Moment bounds for a linear bridge between two t₂g⁴ ions

The cluster has eight orbitals and 12 electrons, with model parameters in eV:
- ions A and B: orbitals xz, yz and xy at ε = −9.4, with yz raised by 1; U = 5, J = 0.8
- ligand L: orbitals x and y at ε = 0; no interaction
Each atom has Σ εᵢnᵢ + U Σ nᵢ↑nᵢ↓, plus Kanamori's (U − 5J/2)nᵢnⱼ − 2J Sᵢ·Sⱼ + J(c†ᵢ↑c†ᵢ↓cⱼ↓cⱼ↑ + h.c.) for each pair of its orbitals. The hopping −t Σσ (c†ᵢσ cⱼσ + h.c.) has t = 0.4 for A(xz)–L(x), A(yz)–L(y), B(xz)–L(x) and B(yz)–L(y).

E(S) is this finite model's lowest energy with total spin S, measured from −34 eV, the rounded minimum without hopping. Do high-degree operators on single atoms or bilinears between atoms give the better lower bound?

Bounds are rounded outwards (lower ones down, upper ones up). Gaps and percentages come from the printed numbers, and those marked ≤ are rounded up.

Writing n(s) for n electrons with spin s, the interacting atoms have these lowest energies at and near their fillings:
- A and B: 3(1/2) at −17.481; 3(3/2) at −19.4; 4(0) at −16; 4(1) at −17; 5(1/2) at −12

Without hopping, a lowest state has 4(1) on A, 4(0) on L and 4(1) on B, at −17 − 17. With it, numerical eigenvectors give E(0) ≤ −0.11779, E(1) ≤ −0.11718 and E(2) ≤ −0.11595. For certified lower bounds we minimize ⟨H⟩ over symmetric moments that make ⟨X†Y⟩ positive semidefinite for X and Y in one list for the whole cluster, in a state annihilated by Σnᵢ − 12, by the total Sᶻ − S and S⁺, and by operators that lead to an impossible sector. The list always has 1, c, c† and the bilinears within each atom.

One route adds the bilinears between atoms, which gives the D, Q and G conditions. The other makes each interacting atom's density matrix positive, and adds the spin-½ parts of its cubic operators c†cc and quintic ones c†c†ccc, with adjoints, in which just one orbital, a hopping one, appears an odd number of times. For example, with A's orbitals numbered in order, the commutator of c₁↑ with that atom's energy is −9.4c₁↑ + 5n₁↓c₁↑ + 2.6n₂↑c₁↑ + 3.4n₂↓c₁↑ − 0.8S⁻₂c₁↓ + 0.8c†₁↓c₂↓c₂↑ + 2.6n₃↑c₁↑ + 3.4n₃↓c₁↑ − 0.8S⁻₃c₁↓ + 0.8c†₁↓c₃↓c₃↑. Spin dressing adds Sᶻc↑ + S⁻c↓, with an ion's spin and another atom's hopping electron.

constraints | moments for each S | seconds | E(0) ≥ | E(1) ≥ | E(2) ≥ | gap/|E(0)|
atomic density matrices | 103, 208, 208 | 0.3 | −0.252 | −0.1897 | −0.11608 | 114%
those + cubic | 187, 376, 376 | 1.3 | −0.1258 | −0.1227 | −0.11596 | 6.8%
those + cubic + quintic | 909, 1820, 1820 | 62 | −0.1247 | −0.1222 | −0.11596 | 5.9%
DQG | 158, 366, 366 | 1.0 | −0.11820 | −0.11721 | −0.11597 | 0.35%
DQG + atomic density matrices | 187, 426, 426 | 3.6 | −0.11820 | −0.11721 | −0.11597 | 0.35%
both routes | 965, 1982, 1982 | 99 | −0.11804 | −0.11720 | −0.11596 | 0.21%
both + spin dressing | 1126, 2345, 2345 | 140 | −0.11786 | −0.11720 | −0.11596 | 0.059%

For the singlet, which hopping takes down to −0.118 eV, DQG ends within 0.41 meV, while the atomic route leaves 6.91 meV. The trial states put the triplet 0.61 meV above the singlet, and the table proves at least 0.59 meV. These are some uncertified optimal moments for S = 0, each rounded on its own, where a hop is Σσ (c†c + h.c.).

mean of | first row | with cubic | DQG | last row | trial state, symmetrized
electrons in A(xz) | 1.024 | 1.011 | 1.007 | 1.006 | 1.006
electrons in A(yz) | 1.000 | 1.002 | 1.004 | 1.004 | 1.004
electrons in A(xy) | 2.000 | 2.000 | 2.000 | 2.000 | 2.000
electrons in L(x) | 1.976 | 1.987 | 1.987 | 1.987 | 1.987
electrons in L(y) | 1.976 | 1.988 | 1.991 | 1.991 | 1.991
spin squared on A | 1.970 | 1.984 | 1.986 | 1.986 | 1.986
hop A(xz)–L(x) | 0.308 | 0.164 | 0.162 | 0.162 | 0.161
hop A(yz)–L(y) | 0.308 | 0.154 | 0.135 | 0.134 | 0.134
spin product of A and B | −1.961 | −1.979 | −1.978 | −1.978 | −1.978

Scaling every hopping changes the comparison as follows, leaving out S = 2 (within 1 meV throughout).

S | factor | E(S) ≤ | with cubic | gap | DQG | gap
0 | 0.25 | −0.007335 | −0.00776 | 5.8% | −0.007338 | ≤0.05%
0 | 0.5 | −0.029362 | −0.0312 | 6.3% | −0.029390 | 0.095%
0 | 2 | −0.4763 | −0.5195 | 9.1% | −0.4819 | 1.2%
0 | 4 | −1.9776 | −2.246 | 14% | −2.0189 | 2.1%
1 | 0.25 | −0.007332 | −0.00762 | 3.9% | −0.007334 | ≤0.03%
1 | 0.5 | −0.029323 | −0.0305 | 4.0% | −0.029326 | ≤0.02%
1 | 2 | −0.46707 | −0.4997 | 7.0% | −0.46748 | 0.088%
1 | 4 | −1.8404 | −2.075 | 13% | −1.8451 | 0.26%